Bounds from closed walks for the Hubbard model on the chain at n = 1

Spin-½ electrons move on an infinite one-dimensional lattice. The bonds are j–(j+1). Each site has two bonds.

  H = −Σ_bonds t T_ij + Σ_sites U d_i,

with T_ij = Σ_σ (c†_iσ c_jσ + h.c.), n_i = n_i↑ + n_i↓ and d_i = n_i↑ n_i↓. Here t = 1 and U = 2. There is n = 1 electron per site, and e is the ground-state energy per site. What do closed walks prove about e and ⟨d⟩?

Bounds are rounded outwards (lower ones down, upper ones up), and quadrature weights so that they add up to 1. Gaps come from the printed bounds, as does the percentage after “at least”, which is rounded down.

The Langer–Mattis bound. The lattice is bipartite, so averaging over particle–hole conjugation makes every ⟨n_iσ⟩ = ½. Then b_iσ = (2n_i,−σ − 1)c_iσ has {b, b†} = 1 and ⟨{c, b†}⟩ = 0, so c and b obey Pauli's principle as two orbitals would. Since d = (c†b + b†c)/4 + n_σ/2, H is quadratic in them apart from U/4 per site, and a level ε of the hopping matrix gives the block [[ε, 0.25], [0.25, 0]] for each spin. Filling the negative levels gives
  e ≥ 0.5 − avg √(ε² + 0.25),
where avg is the mean over that matrix's spectrum. The Fermi sea in a staggered magnetic field ±Δ has ⟨d_i⟩ = ¼ − m_i², m_i being its staggered shift of ⟨n_i↑⟩. With |U|m² ≥ 2Δm − Δ²/|U|,
  e ≤ 0.5 + Δ²/2 − avg √(ε² + Δ²).

The band is ε = −2 cos k. Let w count the walks of j steps to each site. Then Σw², averaged over the start, is M_2j = avg ε^2j.
  From the origin, by j:
    1: 1 on (−1), (1). Σw² = 2.
    2: 2 on (0); 1 on (−2), (2). Σw² = 6.
    3: 3 on (−1), (1); 1 on (−3), (3). Σw² = 20.
    4: 6 on (0); 4 on (−2), (2); 1 on (−4), (4). Σw² = 70.
    5: 10 on (−1), (1); 5 on (−3), (3); 1 on (−5), (5). Σw² = 252.
    6: 20 on (0); 15 on (−2), (2); 6 on (−4), (4); 1 on (−6), (6). Σw² = 924.
So M_2 = 2, M_4 = 6, M_6 = 20, M_8 = 70, M_10 = 252 and M_12 = 924.

In x = ε², the square root has negative even derivatives and positive odd ones. So Gauss's quadrature overestimates its mean, and Radau's, with an extra node at x = 0, underestimates it.
  One Gauss node, at M_2: e ≥ 0.5 − √(2 + 0.25) ≥ −1.0000.
  One Radau node, at M_4/M_2 = 3 with weight M_2²/M_4 = 2/3, and Δ = 0.5: 0.5 + 0.125 − (1/3) × 0.5 − (2/3)√(3 + 0.25) gives e ≤ −0.7435.
More nodes are zeros of the orthogonal polynomials P_(j+1) = εP_j − a_j P_(j−1), with a_j = 2, 1, 1, 1, 1, 1. Each sum is of weight × square root, and its bound is certified from unrounded values.
  Gauss, to M_6: x² − 4x + 2 = 0 at 0.58579 and 3.41421; 0.50000 × 0.91422 + 0.50000 × 1.91421 ≈ 1.41422, so e ≥ −0.9143.
  Radau, to M_8, Δ = 0.42: x² − 5x + 5 = 0 at 1.38197 and 3.61803; 0.20000 × 0.42000 + 0.40000 × 1.24835 + 0.40000 × 1.94793 ≈ 1.36251, so e ≤ −0.7743.
  Gauss, to M_10: x³ − 6x² + 9x − 2 = 0 at 0.26795, 2.00000 and 3.73205; 0.33334 × 0.71969 + 0.33333 × 1.50000 + 0.33333 × 1.99551 ≈ 1.40506, so e ≥ −0.9051.
  Radau, to M_12, Δ = 0.38: x³ − 7x² + 14x − 7 = 0 at 0.75302, 2.44504 and 3.80194; 0.14286 × 0.38000 + 0.28572 × 0.94732 + 0.28571 × 1.60917 + 0.28571 × 1.98654 ≈ 1.35229, so e ≤ −0.7800.
Walks of 16 steps give −0.9034 ≤ e ≤ −0.7817, and of 24 steps give −0.9029 ≤ e ≤ −0.7824, and of 32 steps give −0.9029 ≤ e ≤ −0.7825, in <0.1 s. By Radau's rule the lower formula is at most −0.9028.

Anderson's bound instead spreads one cell of H − μN over equivalent terms of an operator h on the sites 0 1 2 3 4 5, numbered from 1, and takes its lowest level over all particle numbers. The best weights, at μ = 1.17, round to
  h = −0.17(T_12 + T_56)/2 − 0.5(T_23 + T_45)/2 − 0.33 T_34 + 0.06(d_1 + d_6)/2 + 0.67(d_2 + d_5)/2 + 1.27(d_3 + d_4)/2 − 0.09(n_1 + n_6)/2 − 0.39(n_2 + n_5)/2 − 0.69(n_3 + n_4)/2.
With 0, 1, 2, … electrons the lowest levels are about 0.00, −0.78, −1.40, −1.71, −1.94, −2.01, −2.072, −2.070, −2.059, −1.88, −1.63, −1.07, −0.34. The proved minimum gives e ≥ −2.0717 + 1.17 = −0.9017.
Below, U varies, and the best bounds' gap is relative to |upper bound|.
U | Langer–Mattis | cluster | upper bound | gap
0.5 | −1.1605 | −1.2126 | −1.1451 | 1.3%
1 | −1.0628 | −1.1003 | −1.0212 | 4.1%
2 | −0.9029 | −0.9017 | −0.7825 | 15%
4 | −0.6777 | −0.6117 | −0.4688 | 30%
8 | −0.4321 | −0.3417 | −0.2458 | 39%
The cluster is better at U = 2, 4 and 8. At large U the two formulas tend to −4/|U| and −2/|U|.

At U = 2, a matrix-product state of bond dimension 100 improves the upper bound to −0.8442, so at least 51% of the gap between the two 32-step bounds lies on the upper side. Thus −0.9017 ≤ e ≤ −0.8442. The lower bound comes from the cluster, as worked above. Since e is concave in U with slope ⟨d⟩, the chord to U = 4 gives ⟨d⟩ ≥ (−0.6117 + 0.8442)/2 ≥ 0.116, and that to U = 0.5 gives ⟨d⟩ ≤ (−0.8442 + 1.1605)/1.5 ≤ 0.211. Uncertified, the lower formula's slope is 0.141, and the best trial state has 0.175.